Band bottom of a hexagonal array of quantum dots with space group P3̄m1

A particle in the infinite continuum has H = −∇²/(4π²) + V. The cell is spanned by two unit vectors 120° apart and a perpendicular one of length 0.8. With centres in fractional coordinates, V = −0.3 in balls of radius 0.28 centred at (1/3, 2/3, 0.2) and (2/3, 1/3, 0.8); and V = 0 elsewhere. Bound its least energy E₀.

Bounds are rounded outwards (lower ones down, upper ones up), and each term in a sum's upper bound is rounded up. Percentage widths come from the printed numbers.

The balls fill f = 2×(4π/3)×0.28³/(0.8×√3/2) ≈ 0.2654435 of the cell. So ⟨V⟩ ≈ −0.07963305, its variance is σ² ≈ 0.01755, and −0.3 ≤ E₀ ≤ −0.07963. Wave vectors are listed in the reciprocal basis, so exp(2πi G·r) is periodic for integers G = (h, j, l), and |G|² = (4/3)[h² + hj + j² + 1.171875l²]. The ground state is periodic, and every wave but the constant has kinetic energy t = |G|² ≥ 4/3. Temple's bound is ⟨V⟩ − σ²/(4/3 − 0.3 − ⟨V⟩) ≥ −0.0955. Capping all those t at 4/3 lowers H to 4/3 + V minus 4/3 times the projector on the constant. So E is a lower bound if 4/3 + V − E is positive, with harmonic mean at least 4/3. At E = −0.09418 that mean is 1/(0.2654435/(4/3 − 0.20582) + 0.7345565/(4/3 + 0.09418)) ≈ 1.333343.

The Fourier coefficients are V(G) = V f F S, where F = 3(sin x − x cos x)/x³ at x = 2π|G| × radius, and S is the mean of exp(−2πi G·r) over the centres. Let w sum |V(G)|² over a set of equivalent G, so that by Parseval the w total σ². Off the constant, H ≥ t − 0.3, so by the Schur complement any E below 31/30 with Σ w/(t − 0.3 − E) ≤ ⟨V⟩ − E is a lower bound. Try E = −0.08707, with F and w calculated from unrounded values:

G | count | t | x | F | S | w | w/(t − 0.21293) ≤
(1, 0, 0) | 6 | 4/3 | 2.03 | 0.644 | −0.5 | 0.003941 | 0.003518
(0, 0, 1) | 2 | 1.5625 | 2.20 | 0.593 | 0.309 | 0.000426 | 0.000316
(1, 0, 1) | 6 | 139/48 | 2.99 | 0.348 | −0.978 | 0.004397 | 0.001639
(0, 1, 1) | 6 | 139/48 | 2.99 | 0.348 | 0.669 | 0.002057 | 0.000767
(1, 1, 0) | 6 | 4 | 3.52 | 0.200 | 1 | 0.001521 | 0.000402
(2, 0, 0) | 6 | 16/3 | 4.06 | 0.074 | −0.5 | 5.25×10⁻⁵ | 0.000011
(1, 1, 1) | 12 | 5.5625 | 4.15 | 0.058 | 0.309 | 2.40×10⁻⁵ | 0.000005
(0, 0, 2) | 2 | 6.25 | 4.40 | 0.014 | −0.809 | 1.72×10⁻⁶ | 0.000001

The remaining 0.00513, or 29% of σ², has t ≥ 331/48 and adds at most 0.000768. The total, 0.007427, is under ⟨V⟩ − E ≥ 0.007436, so E₀ ≥ −0.08707, which beats −0.09418.

In real space, cut out a ball of radius 0.33 around each dot, with a free (Neumann) wall, which can only lower the energy. These don't overlap, and H ≥ 0 between them. At E = −0.18552 the radial solution sin(qr)/r has q ≈ 2.1259, no node, and u′/u ≈ −0.4321 at r = 0.28. The outer solution, with decay rate 2.7063 and no slope at the wall, has the lower value −0.4324 there. Joined, they make a positive u with Hu ≥ Eu, so E₀ ≥ −0.18552, which is no better than −0.08707.

Now keep all waves below t = Λ, and write [g] for a function's matrix in them. Schur's bound subtracts ([V²] − [V]²)/(Λ − 0.3 − E) from [V]. Capping the kinetic energy at Λ replaces [V] by [1/(Λ + V − E)]⁻¹ − Λ + E, since a positive g is at least [1/g]⁻¹. Either way, E is a lower bound if t plus that matrix has no eigenvalue below E.

waves | Λ | Ritz (upper) | Schur | capped | width/(⟨V⟩ − E₀) | time
1 | 4/3 | −0.079 | −0.096 | −0.095 | 252% | 4 ms
21 | 4 | −0.0852 | −0.0873 | −0.0872 | 31% | 6 ms
47 | 6.90 | −0.08575 | −0.08656 | −0.08655 | 13% | 9 ms
149 | 14.1 | −0.08592 | −0.08619 | −0.08618 | 4.1% | 36 ms
393 | 26.9 | −0.08596 | −0.08608 | −0.08607 | 1.7% | 0.3 s
977 | 148/3 | −0.085989 | −0.086032 | −0.086031 | 0.66% | 2.2 s

So −0.086031 ≤ E₀ ≤ −0.085989. The table's percentages take ⟨V⟩ − E₀ as 0.00635595. From 149 waves on, the width falls about as Λ^−1.5. The Ritz state has kinetic energy 0.0066, and 31% of its weight in the balls, which fill 27%.

Second-order perturbation theory has Σw/t ≈ 0.002956 + 0.000273 + 0.001518 + 0.000710 + 0.000380 + 0.000010 + 0.000004 + 3×10⁻⁷, plus at most 0.000744. Its energy, in [−0.08623, −0.08548], isn't placed on either side of E₀ by these bounds.

At other strengths:

V scaled by | ⟨V⟩ | capped, one wave | E₀ from 393 waves
−1 | 0.07963 | 0.06782 | [0.073761, 0.073853]
0.25 | −0.01991 | −0.02076 | [−0.020298, −0.020291]
1 | −0.07963 | −0.09418 | [−0.08607, −0.08596]
4 | −0.31853 | −0.58844 | [−0.4328, −0.4308]